A quantum dot of 19 unit cubes in three layers

Layer 1:
· A B · ·
· C D · ·
E F G H ·

Layer 2:
· I J · ·
K L M · ·
N O P Q ·

Layer 3:
· · · · ·
· · · · ·
· · · R S

Layers are stacked along z, with x to the right and y up the page. Bound the lowest eigenvalue λ of the continuum −∇² in the union of A to S, with ψ = 0 on its surface. Is the seven-point finite-difference eigenvalue a bound here?

Bounds are rounded outwards (lower ones down, upper ones up). Gaps come from the printed bounds.

Enlarging the dot lowers λ, so the enclosing 5×3×3 box gives λ ≥ π²(1/25 + 1/9 + 1/9) ≥ 2.588. The ball of the same volume 19, with a radius just under 1.6554, lies lower too (Faber–Krahn), so λ ≥ π²/1.6554² ≥ 3.601. Along a wall-to-wall chord of length ℓ, the kinetic energy is at least π²/ℓ² per unit probability. Summed over the axis-parallel chords through a point, 1/ℓ² is 1/16 + 1/9 + 1/4 = 61/144 in F, G, O and P; 1/9 + 1/9 + 1/4 = 17/36 in L and M; 1/16 + 1/4 + 1/4 = 9/16 in N; 1/9 + 1/4 + 1/4 = 11/18 in A, B, C, D, I and J; 1/16 + 1/9 + 1 = 169/144 in H and Q; 1/16 + 1/4 + 1 = 21/16 in E; and no less in K, R and S. So λ ≥ 61π²/144 ≥ 4.180.

A plane section, which costs at least its own lowest level (certified separately), can replace two of the chords. Each cube then pays for its section and for the chord normal to it.

normal | sections and their lower bounds | a cheapest cube | λ ≥
x | ACFILO, BDGJMP 3.56; EKN 9.58; HQR 10.96; S 19.73 | F: 3.56 + π²/16 | 4.17
y | EFGHNOPQRS 3.04; CDKLM 4.69; ABIJ 4.93 | F: 3.04 + π²/9 | 4.13
z | IJKLMNOPQ 2.67; ABCDEFGH 3.39; RS 12.33 | Q: 2.67 + π²/9 | 3.76

The inscribed 2×3×2 box ABCDFGIJLMOP gives λ ≤ 11π²/18 ≤ 6.032. A better trial state mixes the normalized ground states of three boxes, each extended by zero: u₁ on ABCDFGIJLMOP (2×3×2, level 6.032), u₂ on EFGHNOPQ (4×1×2, level 12.96) and u₃ on KLMNOP (3×2×1, level 13.44). Where they overlap, (∫uᵢuⱼ, ∫∇uᵢ·∇uⱼ) is (0.303, 1.28) for u₁u₂; (0.394, 1.84) for u₁u₃; (0.321, 1.79) for u₂u₃. These are rounded to the safe side, and ψ = 20u₁ + 2u₂ + u₃ has ∫ψ² ≥ 446.284 and ∫|∇ψ|² ≤ 2661.24, so λ ≤ 5.964.

Hersch's method gives each shared face its own number p, and adds p∫ψ² over that face to the energy on one side and −p∫ψ² on the other, which changes nothing in total. Each cube then separates into intervals with these Robin coefficients at their ends (∞ at walls), and λ is at least the lowest cube's level. The table gives each interval's two coefficients and its ground state, with rounded constants and coordinates measured within the cube, and adds up the exact levels, each rounded down.

cube | x ends: ground state | y | z | level ≥
A | (∞, 0): sin(πx/2) | (−0.7, ∞): sin(0.921(1−y)) | (∞, −0.1): sin(1.50z) | 2.46 + 0.84 + 2.26 = 5.56
B | (0, ∞): cos(πx/2) | (−0.7, ∞): sin(0.921(1−y)) | (∞, −0.1): sin(1.50z) | 2.46 + 0.84 + 2.26 = 5.56
C | (∞, 0.1): sin(1.63x) | (0.2, 0.7): cos(0.889y − 0.22) | (∞, −0.2): sin(1.43z) | 2.66 + 0.78 + 2.05 = 5.49
D | (−0.1, ∞): sin(1.50(1−x)) | (0.2, 0.7): cos(0.889y − 0.22) | (∞, 0): sin(πz/2) | 2.26 + 0.78 + 2.46 = 5.50
E | (∞, −2.2): sinh(2.14x) | (∞, ∞): sin(πy) | (∞, −0.9): sin(0.542z) | −4.58 + 9.86 + 0.29 = 5.57
F | (2.2, 0.2): sin(1.22x + 0.51) | (∞, −0.2): sin(1.43y) | (∞, −0.2): sin(1.43z) | 1.49 + 2.05 + 2.05 = 5.59
G | (−0.2, 2.6): sin(1.01(1−x) + 0.37) | (∞, −0.2): sin(1.43y) | (∞, 0): sin(πz/2) | 1.01 + 2.05 + 2.46 = 5.52
H | (−2.6, ∞): sinh(2.57(1−x)) | (∞, ∞): sin(πy) | (∞, 0.1): sin(1.63z) | −6.61 + 9.86 + 2.66 = 5.91
I | (∞, 0.2): sin(1.69x) | (−1, ∞): (1−y) | (0.1, ∞): sin(1.63(1−z)) | 2.85 + 2.66 = 5.51
J | (−0.2, ∞): sin(1.43(1−x)) | (−0.7, ∞): sin(0.921(1−y)) | (0.1, ∞): sin(1.63(1−z)) | 2.05 + 0.84 + 2.66 = 5.55
K | (∞, −2.5): sinh(2.46x) | (−0.2, ∞): sin(1.43(1−y)) | (∞, ∞): sin(πz) | −6.08 + 2.05 + 9.86 = 5.83
L | (2.5, 0.1): sin(1.20x + 0.45) | (0.4, 1): cos(1.09y − 0.35) | (0.2, ∞): sin(1.69(1−z)) | 1.45 + 1.19 + 2.85 = 5.49
M | (−0.1, ∞): sin(1.50(1−x)) | (0.2, 0.7): cos(0.889y − 0.22) | (0, ∞): cos(πz/2) | 2.26 + 0.78 + 2.46 = 5.50
N | (∞, −1.4): sinh(1.14x) | (∞, 0.2): sin(1.69y) | (0.9, ∞): sin(1.99(1−z)) | −1.31 + 2.85 + 3.97 = 5.51
O | (1.4, 0.1): cos(1.03x − 0.94) | (∞, −0.4): sin(1.26y) | (0.2, ∞): sin(1.69(1−z)) | 1.06 + 1.59 + 2.85 = 5.50
P | (−0.1, 2.4): sin(1.06(1−x) + 0.42) | (∞, −0.2): sin(1.43y) | (0, ∞): cos(πz/2) | 1.12 + 2.05 + 2.46 = 5.63
Q | (−2.4, ∞): sinh(2.36(1−x)) | (∞, ∞): sin(πy) | (−0.1, 3.2): sin(1.14(1−z) + 0.34) | −5.56 + 9.86 + 1.30 = 5.60
R | (∞, 3.7): sin(2.54x) | (∞, ∞): sin(πy) | (−3.2, ∞): sinh(3.19(1−z)) | 6.45 + 9.86 − 10.18 = 6.13
S | (−3.7, ∞): sinh(3.70(1−x)) | (∞, ∞): sin(πy) | (∞, ∞): sin(πz) | −13.66 + 9.86 + 9.86 = 6.06

Hence λ ≥ 5.49, set by C and L, which beats the planes' 4.17. Subdividing tightens this. Each row below uses the optimal p on its grid for the lower bound, and Rayleigh–Ritz with piecewise triquadratic functions for the upper one. Graded parts grow as 1:3:5 from both ends.

parts per side | numbers p | functions | lower | upper | gap/upper | time
1 | 30 | 65 | 5.53 | 5.81 | 4.8% | 9 ms
2 equal | 348 | 827 | 5.60 | 5.74 | 2.4% | 40 ms
4 equal | 3216 | 8087 | 5.663 | 5.726 | 1.1% | 0.6 s
4 graded | 3216 | 8087 | 5.679 | 5.722 | 0.75% | 0.6 s
6 graded | 11340 | 29075 | 5.697 | 5.719 | 0.38% | 9.8 s

On a box, the seven-point Laplacian always underestimates λ. On this region it gives, in floating point:

spacing | inner points | eigenvalue | verdict
1/2 | 65 | 5.623 | too low
1/3 | 302 | 5.708 | inside the enclosure
1/4 | 827 | 5.728 | too high
1/6 | 3197 | 5.734 | too high
1/8 | 8087 | 5.733 | too high

It errs on both sides, so it is no bound of either kind.